Lowest energy at 8 flux quanta per cell in a hexagonal lattice with plane group p3

A spinless charge in the infinite plane has H = (−i∇ − A)² + V, with

V = 0.3 C₁ + 0.3 C₂
C₁ = sin(2x − y) − sin(x − 2y) − sin(x + y)
C₂ = sin 2x − sin 2y − sin(2x − 2y)

The coordinates are the phases bᵢ·r of the cell's reciprocal basis, so ∇² = ∂x² + ∂x∂y + ∂y², with energies in units of ħ²b₁²/2m. Reciprocal vectors G = (h, j) have integer entries, and |G|² = h² + hj + j². Lengths are in units of 1/b₁. The field B = curl A is uniform, and B times the cell's area is 2π × 8. Bound the bottom E₀ of the spectrum.

Bounds are rounded outwards (lower ones down, upper ones up) unless marked ≈, and the factors exp(−X/2) and √(1 − exp(−X)) below are rounded up. Percentages come from the printed numbers.

The cell's area is 4π²/√0.75, so B ≈ 1.1026578, and without V the Landau levels are (2n + 1)B. Term by term V ≥ −(0.3×3 + 0.3×3) = −1.8, and subdividing the cell proves V ≥ v = −1.09. Hence E₀ ≥ B + v ≥ 0.012. By the diamagnetic inequality, E₀ is also at least its value with no field, which plane waves put above −0.079. To mix the two, let K = (−i∇ − A)² ≥ B and write H = 0.8K + (0.2K + V). The bracket is at least the bottom of −0.2∇² + V, which plane waves put above −0.344. So E₀ ≥ 0.8B − 0.344 ≥ 0.538, better than either.

Let P project on the lowest Landau level. It turns a wave exp(iG·r) into exp(−X/2) times a unitary, with X = |G|²/2B. These are the waves of V and V²:

wave | G² | sum of coefficients' sizes ≤ | X | exp(−X/2) ≤
C₁ | 3 | 3 | 1.36 | 0.507
C₂ | 4 | 3 | 1.814 | 0.404
C₃ = cos(2x − y) + cos(x − 2y) + cos(x + y) | 3 | 3 | 1.36 | 0.507
C₄ = cos 2x + cos 2y + cos(2x − 2y) | 4 | 3 | 1.814 | 0.404
C₅ = cos(3x − y) + cos(2x − 3y) + cos(x + 2y) | 7 | 3 | 3.17 | 0.205
C₆ = cos(3x − 2y) + cos(2x + y) + cos(x − 3y) | 7 | 3 | 3.17 | 0.205
C₇ = cos 3x + cos 3y + cos(3x − 3y) | 9 | 3 | 4.081 | 0.130
C₈ = cos(4x − 2y) + cos(2x − 4y) + cos(2x + 2y) | 12 | 3 | 5.44 | 0.066
C₉ = cos(4x − y) + cos(3x − 4y) + cos(x + 3y) | 13 | 3 | 5.89 | 0.053
C₁₀ = cos(4x − 3y) + cos(3x + y) + cos(x − 4y) | 13 | 3 | 5.89 | 0.053
C₁₁ = cos 4x + cos 4y + cos(4x − 4y) | 16 | 3 | 7.26 | 0.027

So ‖PVP‖ ≤ 0.9×0.507 + 0.9×0.404 = 0.8199. Each wave leaks out of the level with amplitude √(1 − exp(−X)), so the squared coupling to higher levels is at most (0.9×0.863 + 0.9×0.915)² ≤ 2.561. It's also at most ‖PV²P‖, and
V² = 0.27 − 0.09 C₃ − 0.09 C₄ − 0.09 C₅ + 0.09 C₆ + 0.09 C₇ + 0.045 C₈ − 0.09 C₉ + 0.09 C₁₀ − 0.045 C₁₁
makes that at most 0.27 + 0.27×0.507 + 0.27×0.404 + 0.27×0.205 + 0.27×0.205 + 0.27×0.13 + 0.135×0.066 + 0.27×0.053 + 0.27×0.053 + 0.135×0.027 ≤ 0.703. The two blocks of H are at least B − 0.8199 ≥ 0.2827 and 3B + v ≥ 2.2179. The 2×2 matrix with that diagonal and squared coupling 0.703 gives E₀ ≥ −0.031, which is no improvement. From above, the level's Gaussian state damps each wave by exp(−X). Centred at (2/3, 1/6)π, where C₁ ≈ −1.87 and C₂ ≈ −1.73, it gives E₀ ≤ 0.875.

The unitaries for (1, 0) and (0, 1) commute up to exp(±2πi × 1/8), so they reduce to 8×8 clock and shift matrices, times phases exp(iθ₁) and exp(iθ₂). Now let P keep N levels. At each θ, Ritz's method gives an upper bound. Any E < (2N + 1)B + v is a lower one if no eigenvalue falls below it on subtracting [PV²P − (PVP)²]/[(2N + 1)B + v − E] (Schur). The best state's energy is stationary in θ, so a grid of half-spacing δ misses it by at most ½Σ|V(G)|(|h| + |j|)²δ² ≈ 6.90δ², an allowance that the lower bounds include.

N | (2N + 1)B + v | E₀ ≥ | E₀ ≤ | width/(B − E₀) | allowance for θ | time
1 | 2.22 | 0.652 | 0.781 | 35% | 0.0033 | 0.3 s
2 | 4.42 | 0.724 | 0.768 | 12% | 0.00036 | 0.9 s
4 | 8.83 | 0.7371 | 0.7391 | 0.55% | 4.1×10⁻⁵ | 1.6 s
8 | 17.66 | 0.737650 | 0.737709 | 0.016% | 4.1×10⁻⁵ | 5.3 s
14 | 30.89 | 0.737652 | 0.737694 | 0.012% | 4.1×10⁻⁵ | 13 s

So 0.737652 ≤ E₀ ≤ 0.737694, and the lattice lowers the energy by between 0.364963 and 0.365006. The lowest level's upper bound alone finds 88% of the proved 0.364963. At other fields:

flux quanta | B | E₀ | B − E₀
0 | 0 | [−0.079, −0.078] | [0.078, 0.079]
4 | 0.5513 | [0.300, 0.302] | [0.249, 0.252]
8 | 1.1026578 | [0.737652, 0.737694] | [0.364963, 0.365006]
16 | 2.2053 | [1.660, 1.661] | [0.544, 0.546]